Enclosing the natural occupation numbers of 2-aminooxazole

2-Aminooxazole, C₃H₄N₂O, has the SMILES Nc1ncco1, whose order numbers its heavy atoms. It is held planar, with these (y, z) in Å: N1 (0.01, 1.96), C2 (0.09, 0.60), N3 (1.17, −0.13), C4 (0.66, −1.43), C5 (−0.69, −1.41), O6 (−1.08, −0.08), H on N1 (0.86, 2.50), H on N1 (−0.88, 2.42). The other hydrogens lie on the outer bisectors, with C–H = 1.09 Å. Ĥ is the Coulomb Hamiltonian of 8 π electrons (36 more are frozen) in 6 orbitals: π₁² π₂² π₃² π₄² of Hartree–Fock (RHF) in cc-pVDZ, and the 2 virtual π combinations closest to the STO-3G space. Its rounded integrals define a finite-basis problem, not the continuum one. Energies are in mEh, with totals counted from E(RHF) = −299.695 Eh. The Fock levels are π₁ −660 (50% on O6), π₂ −492 (55% on N1), π₃ −430 (36% on N3), π₄ −302 (37% on C5), π₅ 269 (36% on C2) and π₆ 345 (33% on C4). Percentages are uncertified weights of orbitals on atoms and, below, of vectors in excitations i → a of the RHF determinant (only the largest are listed).

ψ is the lowest of 105 ¹A′ states (in Cs), and n₁ ≥ … ≥ n₆ are the eigenvalues of its spin-summed one-electron density matrix. Given sharp floors L under its energy and β under the next level, bound them from the energies E and occupations of trial states φ: Ritz vectors in the Hartree–Fock determinant's Krylov spaces. Bounds are rounded outwards. Widths are taken from the printed bounds; other table entries, intermediate steps and diagnostics use unrounded values.

As an exception, sums of occupations come from their rounded bounds. The margin (±) from Weyl's inequality is rounded up.

The second ¹A′ level (54% π₄ → π₅), rounded down, is β = 302. A verified Cholesky factorization of Ĥ − β plus a rank-one term proves that only ψ lies below it (this step needs the whole matrix, and is not timed below). A converged Temple bound gives L ≈ −46.5982. By Eckart, the angle between φ and ψ has sin²θ ≤ (E − L)/(β − L). Half of any orbital's occupation is a probability, sin²α, and no measurement separates two states by more than their angle, so α moves by at most θ. By min–max this holds for each n_k.

Krylov 2 lies 5.0662 above L, so θ ≤ arcsin √(5.0662/348.598) ≈ 0.1209. Its n₅ = 0.0402 has α = 0.1422, so ψ's lies between 2 sin²(0.1422 − θ) and 2 sin²(0.1422 + θ), in [0.0009, 0.1353]. Its n₄ = 1.9628 has α = 1.4340, so ψ's lies between 2 sin²(1.4340 − θ) and 2 sin²(1.4340 + θ), in [1.870, 2]. Weyl's inequality with the trace distance gives only n₅ = 0.0402 ± 0.242, which does not even prove it positive. The last column divides by the uncertified true n₅ = 0.0637.
φ | dimension | ms to find φ | E − L | θ ≤ | true θ (uncertified) | n₄ of φ | of ψ | n₅ of φ | of ψ | width/n₅
RHF | 1 | <0.1 | 46.6 | 0.375 | 0.24 | 2 | [1.732, 2] | 0 | [0, 0.268] | 4.2
Krylov 2 | 2 | 0.2 | 5.07 | 0.121 | 0.080 | 1.9628 | [1.870, 2] | 0.0402 | [0.0009, 0.1353] | 2.1
Krylov 4 | 4 | 0.3 | 0.270 | 0.0279 | 0.022 | 1.9357 | [1.914, 1.954] | 0.0626 | [0.044, 0.084] | 0.63
Krylov 6 | 6 | 0.4 | 0.0261 | 0.00866 | 0.0069 | 1.9336 | [1.927, 1.940] | 0.0644 | [0.058, 0.071] | 0.20
Krylov 8 | 8 | 0.5 | 0.00204 | 0.00242 | 0.0018 | 1.9340 | [1.9322, 1.9358] | 0.0639 | [0.0621, 0.0656] | 0.055

With Krylov 8's θ ≤ 0.00242:
occupation | φ's natural orbital | in φ | α | in ψ
n₁ | 75% π₂ | 1.9976 | 1.5364 | [1.99729, 1.99797]
n₂ | 76% π₁ | 1.9948 | 1.5199 | [1.99431, 1.99530]
n₃ | 67% π₃ | 1.9648 | 1.4377 | [1.9635, 1.9661]
n₄ | 85% π₄ | 1.9340 | 1.3882 | [1.9322, 1.9358]
n₅ | 64% π₅ | 0.0639 | 0.1797 | [0.0621, 0.0656]
n₆ | 64% π₆ | 0.0448 | 0.1503 | [0.0434, 0.0463]

The weak occupations, from n₅ on, add up to [0.1055, 0.1119], while 8 less the others gives [0.1048, 0.1127]. Between 0.02 and 1.98, a common rule for choosing active orbitals, lie n₃ to n₆, and provably no others. Lowering L by 0.1 would widen n₅ to [0.052, 0.077], by 1 to [0.031, 0.107] and by 10 to [0.0002, 0.2320].

Varying N1–C2 (moving its two sides rigidly), with new orbitals, Krylov 8 gives:
N1–C2 | E − L | β − L | θ ≤ | n₄ of φ | of ψ | n₅ of φ | of ψ
1.20 Å | 0.00212 | 354 | 0.00245 | 1.9374 (π₄) | [1.9356, 1.9391] | 0.0629 (π₅) | [0.0611, 0.0646]
1.36 Å | 0.00204 | 349 | 0.00242 | 1.9340 (π₄) | [1.9322, 1.9358] | 0.0639 (π₅) | [0.0621, 0.0656]
1.50 Å | 0.00181 | 341 | 0.00231 | 1.9312 (π₄) | [1.9295, 1.9330] | 0.0651 (π₅) | [0.0634, 0.0668]
1.60 Å | 0.00160 | 337 | 0.00218 | 1.9295 (π₄) | [1.9278, 1.9311] | 0.0663 (π₅) | [0.0647, 0.0679]